A waveguide of width 4 with two bulges

x | 0 | 3 | 5 | 9 | 12 | 15 | 17 | 23 | 27 | 29
ceiling | 4 | 2 | 4 | 0 | 0 | −2 | −2 | −1 | 2 | 0
floor | 0 | 0 | −1 | −3 | −3 | −4 | −5 | −4 | −3 | −4

Two hard walls run straight between these heights, and level beyond them. Bound the eigenvalues λₙ of −∇² below the continuum.

Bounds are rounded outwards (lower ones down, upper ones up).

The continuum's edge is π²/16 = 0.6168503. A cross-section of width w costs at least V = π²/w², so the lowest level of −f″ + Vf is a lower bound. Trial states f(x) times the local transverse ground state instead see W = V + (π²(a² + ab + b²)/3 + (a − b)²/4)/w², where a and b are the floor's and ceiling's slopes. So every level of −f″ + Wf is an upper bound (Born–Huang).

x | w | a, b | Ww²
0 to 3 | 4 to 2 | 0, −2/3 | 31π²/27 + 1/9 = 11.44
3 to 5 | 2 to 5 | −1/2, 1 | 5π²/4 + 9/16 = 12.90
5 to 9 | 5 to 3 | −1/2, −1 | 19π²/12 + 1/16 = 15.69
9 to 12 | 3 | 0, 0 | π² = 9.870
12 to 15 | 3 to 2 | −1/3, −2/3 | 34π²/27 + 1/36 = 12.46
15 to 17 | 2 to 3 | −1/2, 0 | 13π²/12 + 1/16 = 10.75
17 to 23 | 3 | 1/6, 1/6 | 37π²/36 = 10.14
23 to 27 | 3 to 5 | 1/4, 3/4 | 61π²/48 + 1/16 = 12.61
27 to 29 | 5 to 4 | −1/2, −1 | 19π²/12 + 1/16 = 15.69

At the energy edge − κ², the solution that decays on the left starts with f′/f = κ. By Sturm, a level lies lower exactly if f has a node or ends with f′/f < −κ. In unit steps, integrate with each step's least V at κ = 0.24, and with its largest W at κ = 0. The integration carries unrounded values.

to x | w there | least V | f′/f | largest W | f′/f
1 | 10/3 | 0.617 | 0.240 | 1.030 | 0.364
2 | 8/3 | 0.888 | 0.441 | 1.609 | 0.877
3 | 2 | 1.388 | 0.813 | 2.861 | 1.459
4 | 7/2 | 0.806 | 0.594 | 3.225 | 1.608
5 | 5 | 0.395 | 0.258 | 1.053 | 0.826
6 | 9/2 | 0.395 | 0.066 | 0.775 | 0.547
7 | 4 | 0.487 | −0.007 | 0.981 | 0.586
8 | 7/2 | 0.617 | 0.050 | 1.281 | 0.764
9 | 3 | 0.806 | 0.265 | 1.743 | 1.021
10 | 3 | 1.097 | 0.590 | 1.097 | 0.762
11 | 3 | 1.097 | 0.697 | 1.097 | 0.709
12 | 3 | 1.097 | 0.725 | 1.097 | 0.697
13 | 8/3 | 1.097 | 0.731 | 1.752 | 1.014
14 | 7/3 | 1.388 | 0.879 | 2.288 | 1.269
15 | 2 | 1.813 | 1.091 | 3.114 | 1.566
16 | 5/2 | 1.579 | 1.020 | 2.689 | 1.446
17 | 3 | 1.097 | 0.791 | 1.721 | 1.092
18 | 3 | 1.097 | 0.746 | 1.127 | 0.790
19 | 3 | 1.097 | 0.736 | 1.127 | 0.732
20 | 3 | 1.097 | 0.734 | 1.127 | 0.718
21 | 3 | 1.097 | 0.733 | 1.127 | 0.715
22 | 3 | 1.097 | 0.733 | 1.127 | 0.715
23 | 3 | 1.097 | 0.733 | 1.127 | 0.714
24 | 7/2 | 0.806 | 0.573 | 1.401 | 0.854
25 | 4 | 0.617 | 0.403 | 1.029 | 0.694
26 | 9/2 | 0.487 | 0.233 | 0.788 | 0.517
27 | 5 | 0.395 | 0.047 | 0.622 | 0.345
28 | 9/2 | 0.395 | −0.121 | 0.775 | 0.373
29 | 4 | 0.487 | −0.222 | 0.981 | 0.523

The first ends above −0.24 with no node, so no level is below 0.5592. The second fails to show binding. These and finer steps give these levels, where with V only the first is a bound:

step | levels with V | with W
1 | 0.5615 | unbound
1/4 | 0.5869 | unbound
1/32 | 0.5943 | unbound

Neumann cuts at x = 0 and 29 leave level 1 at or above 0.6731, so no level lies below the edge. The stepped V also has one spurious level.